Three spinless fermions in a box with a barrier, in one dimension

Three spinless fermions (ħ = m = 1) move in the continuum between hard walls at x = ±2, in the potential v(x) = 4χ[−0.5, 0.5], where χ is 1 on its interval and 0 elsewhere. They have the softened dipolar repulsion w(r) = 1/(r² + 0.5625)^(3/2). E is the lowest level, and E′ the second level.

Bounds, including those on w, one-particle levels and Onsager's cost, are rounded outwards (lower ones down, upper ones up). Tabulated gaps come from the printed numbers.

The lowest one-particle levels are:
orbital | free wavenumber | energy to first order in v | certified at least
1 | (1/4)π | 0.308 + 1.900 | 1.317
2 | (1/2)π | 1.234 + 0.363 | 1.485
3 | (3/4)π | 2.776 + 1.300 | 4.537
4 | π | 4.935 + 1.000 | 5.770
5 | (5/4)π | 7.711 + 0.820 | 8.833
Dropping w gives E ≥ 1.317 + 1.485 + 4.537 = 7.339, and w ≥ w(4) ≥ 0.014 for each of three pairs raises that to 7.381.

Onsager: w is positive definite, so the three particles with countercharges 0.9, 0.7 and 0.9 at −1.25, 0 and 1.25 have energy ≥ 0, self-terms included. In place of their repulsion, v gains 0.9w(|x + 1.25|) + 0.7w(|x|) + 0.9w(|x − 1.25|), at a cost of ½(3 + 0.9² + 0.7² + 0.9²)w(0) + 1.26w(1.25) + 0.81w(2.5) ≤ 6.509. The new levels give E ≥ 3.410 + 3.591 + 6.531 − 6.509 = 7.023, worse than dropping w.

A preliminary trial state gives E ≤ 8.5. Bazley's inequality w ≥ P[P(w + c)⁻¹P]⁻¹P − c holds for any projection P and shift c > 0. If P keeps the orbital products with energy under the cutoff 8.5 + 3c, all others stay at or above 8.5, and a finite matrix gives the bound. Projected singly, the pairs in the orbitals (1,2,3), even or odd under exchange, would trade means for harmonic means:
pair | number | ⟨w⟩ | 1/⟨1/(w + 1)⟩ − 1
(1,2) odd | 1 | 0.876 − 0.741 ≈ 0.135 | 0.122
(1,3) odd | 1 | 0.754 − 0.248 ≈ 0.506 | 0.390
(2,3) odd | 1 | 0.719 − 0.169 ≈ 0.550 | 0.416
First order is about 7.339 + 0.135 + 0.506 + 0.550 ≈ 8.530. The cutoff 11.5 keeps two states and gives 8.396. The best trial state's main configurations in the first eight orbitals have these uncertified weights.
orbitals | energy | in that matrix's lowest state | in the best trial state
(1,2,3) | 1.317 + 1.485 + 4.537 = 7.339 | 1.0000 | 0.9948
(1,3,4) | 1.317 + 4.537 + 5.770 = 11.624 | left out | 0.0033
(2,3,5) | 1.485 + 4.537 + 8.833 = 14.855 | left out | 0.0007
(1,4,5) | 1.317 + 5.770 + 8.833 = 15.920 | left out | 0.0006
all others | – | under 0.0005 | 0.0006

Rayleigh–Ritz gives upper bounds, and gaps are relative to w's effect, 1.16.
c | cutoff | states | lower | upper | gap | time
1 | 11.5 | 2 | 8.39 | 8.54 | 13% | 60 ms
3 | 17.5 | 10 | 8.481 | 8.505 | 2.1% | 70 ms
7 | 29.5 | 35 | 8.4952 | 8.4977 | 0.22% | 70 ms
15 | 53.5 | 116 | 8.49661 | 8.49705 | 0.038% | 90 ms
30 | 98.5 | 343 | 8.49666 | 8.49703 | 0.032% | 0.16 s
So 8.49666 ≤ E ≤ 8.49703. Even without w, the enclosures of the orbital energies would leave a gap of 0.00037. The trial state has ⟨Σw⟩ ≈ 1.12 and largest natural occupations 1.000, 0.999, 0.999, 0.001.

The same method encloses the other states.
state | bound without w | main orbitals and weight | lower | upper | minus E
second level | 8.572 | (1,2,4), over 99% | 9.81702 | 9.81743 | [1.31999, 1.32077]
third level | 11.624 | (1,2,5), 56% | 12.94937 | 12.94970 | [4.45234, 4.45304]

Other repulsions give:
w | E | E′ − E
0.1/(r² + 0.5625)^(3/2) | [7.45869, 7.45907] | [1.24148, 1.24228]
0.25/(r² + 0.5625)^(3/2) | [7.63538, 7.63575] | [1.25382, 1.25461]
0.5/(r² + 0.5625)^(3/2) | [7.92651, 7.92688] | [1.27506, 1.27584]
1.5/(r² + 0.5625)^(3/2) | [9.05140, 9.05176] | [1.36802, 1.36880]